How low can the lattice energy of rigid-ion CsMgN be, over all crystal structures?

Ions are modelled as classical hard spheres with central point charges: Cs⁺ of radius 1.7 Å, Mg²⁺ of radius 0.7 Å and N³⁻ of radius 1.45 Å. Two ions that don't overlap have the energy Z_i Z_j/r, with r in Å, so the unit is e²/(4πε₀ Å), about 14.4 eV. The radii only define a model, which needn't reproduce a real compound. Bound E₀, the infimum of the Ewald energy per formula unit over all periodic arrangements with the composition CsMgN, at any density and with any cell.

Bounds are rounded outwards (lower ones down, upper ones up), and the separate crystals' energies up. Gaps come from the printed bounds, as does the final percentage saved, which is rounded up.

Onsager spreads each charge over its ion's surface. By Newton's theorem no pair energy changes, and the total with the self-energies Z²/(2R) is a nonnegative field energy. So E₀ ≥ −(1/1.7 + 4/0.7 + 9/1.45)/2 ≈ −(0.5882 + 5.7143 + 6.2069)/2 ≥ −6.26. Shells of like sign may overlap, since that only lowers their repulsion. So the cations' shells can grow by δ if the anions' shrink by δ. The best δ solves 1/(1.7 + δ)² + 4/(0.7 + δ)² = 9/(1.45 − δ)², and δ = 0.17 gives E₀ ≥ −(1/1.87 + 4/0.87 + 9/1.28)/2 ≈ −(0.5348 + 4.5977 + 7.0313)/2 ≥ −6.09.

The contact distances are Cs–Cs 3.4, Cs–Mg 2.4, Cs–N 3.15, Mg–Mg 1.4, Mg–N 2.15, N–N 2.9, and the radius ratios are 1.17 and 0.48. Each structure type (or its antitype) below has its free parameters tuned within a range and is shrunk until ions touch. Only the nearest shells are listed.
type | N around Cs | N around Mg | touching, to 0.5% | volume (Å³) | E, at most
PbFCl (c/a = 1.66) | 5 at 3.15, 1 at 3.40 | 4 at 2.15, 8 at 4.50 | Cs–Cs, Cs–N, Mg–N | 51.2 | −4.996
half-Heusler | 4 at 3.15, 12 at 6.03 | 4 at 3.15, 12 at 6.03 | Cs–N | 96.2 | −3.719
The first is P4/nmm (origin choice 1) with a = 3.955 and c/a = 1.656, N at (0, 1/2, 0.129), Mg at (0, 0, 0), Cs at (0, 1/2, 0.648). Separate crystals, (1/3) Cs₃N (Y(OH)₃ type, −2.999 each) + (1/3) Mg₃N₂ (corundum type, −11.640 each), give −4.879.
The PbFCl type lies 1.094 above the better smearing bound. Overlapping shells account (from unrounded values) for 0.4% (Cs–Cs), and field energy for the rest.

More generally, replace each pair energy by a smooth h_ij(r) that is no larger beyond contact. If the matrix of Fourier transforms ĥ_ij(k) is positive semidefinite, the sum of h over all pairs and self-pairs is a sum of squares over k, so E₀ ≥ −[h_CsCs(0) + h_MgMg(0) + h_NN(0)]/2. A semidefinite program takes h_ij as a Gaussian-smoothed pair energy plus a polynomial in r² times a Gaussian, and interval arithmetic verifies it. Its dual is the relaxed optimum, a set of neighbour shells (uncertified, and counted only above 0.02 neighbours) that no crystal need have. Gaps are relative to the best lattice energy found.
method | N touching Cs | N touching Mg | h_CsCs(0), h_MgMg(0), h_NN(0) | lower bound | gap | seconds (per Gaussian width)
ionic radii | – | – | 0.588, 5.714, 6.207 | −6.26 | 25% | –
shifted radii | – | – | 0.535, 4.598, 7.031 | −6.09 | 22% | –
degree 3 | 7.22 | 7.98 | 0.5835, 3.8455, 6.8176 | −5.624 | 13% | 1.4
degree 7 | 2.04 | 7.61 | 0.4823, 4.0082, 6.4358 | −5.464 | 9.4% | 2.0
degree 15 | 1.96 | 7.39 | 0.480, 3.997, 6.425 | −5.451 | 9.1% | 3.9
degree 23 | 1.96 | 7.39 | 0.480, 3.996, 6.425 | −5.451 | 9.1% | 7.8
So −5.451 ≤ E₀ ≤ −4.996.

nearest shells | relaxed optimum | PbFCl type
Cs around Cs | 11.2 at 8.10 | 4 at 3.40, 4 at 3.95
Mg around Cs | 2.36 at 3.50, 4.19 at 4.85 | 4 at 3.04, 4 at 4.68
N around Cs | 1.96 at 3.15, 4.38 at 5.28 | 5 at 3.15, 1 at 3.40
Mg around Mg | 8.57 at 2.33, 17.8 at 3.67 | 4 at 2.80, 4 at 3.95
N around Mg | 7.39 at 2.15, 18.8 at 4.04 | 4 at 2.15, 8 at 4.50
N around N | 12.1 at 3.23, 5.98 at 4.57 | 4 at 3.27, 4 at 3.95
Without the hard cores between like charges, the gap grows by less than a hundredth of itself.

So forming CsMgN from the separate crystals above can save at most 12% of their lattice energy.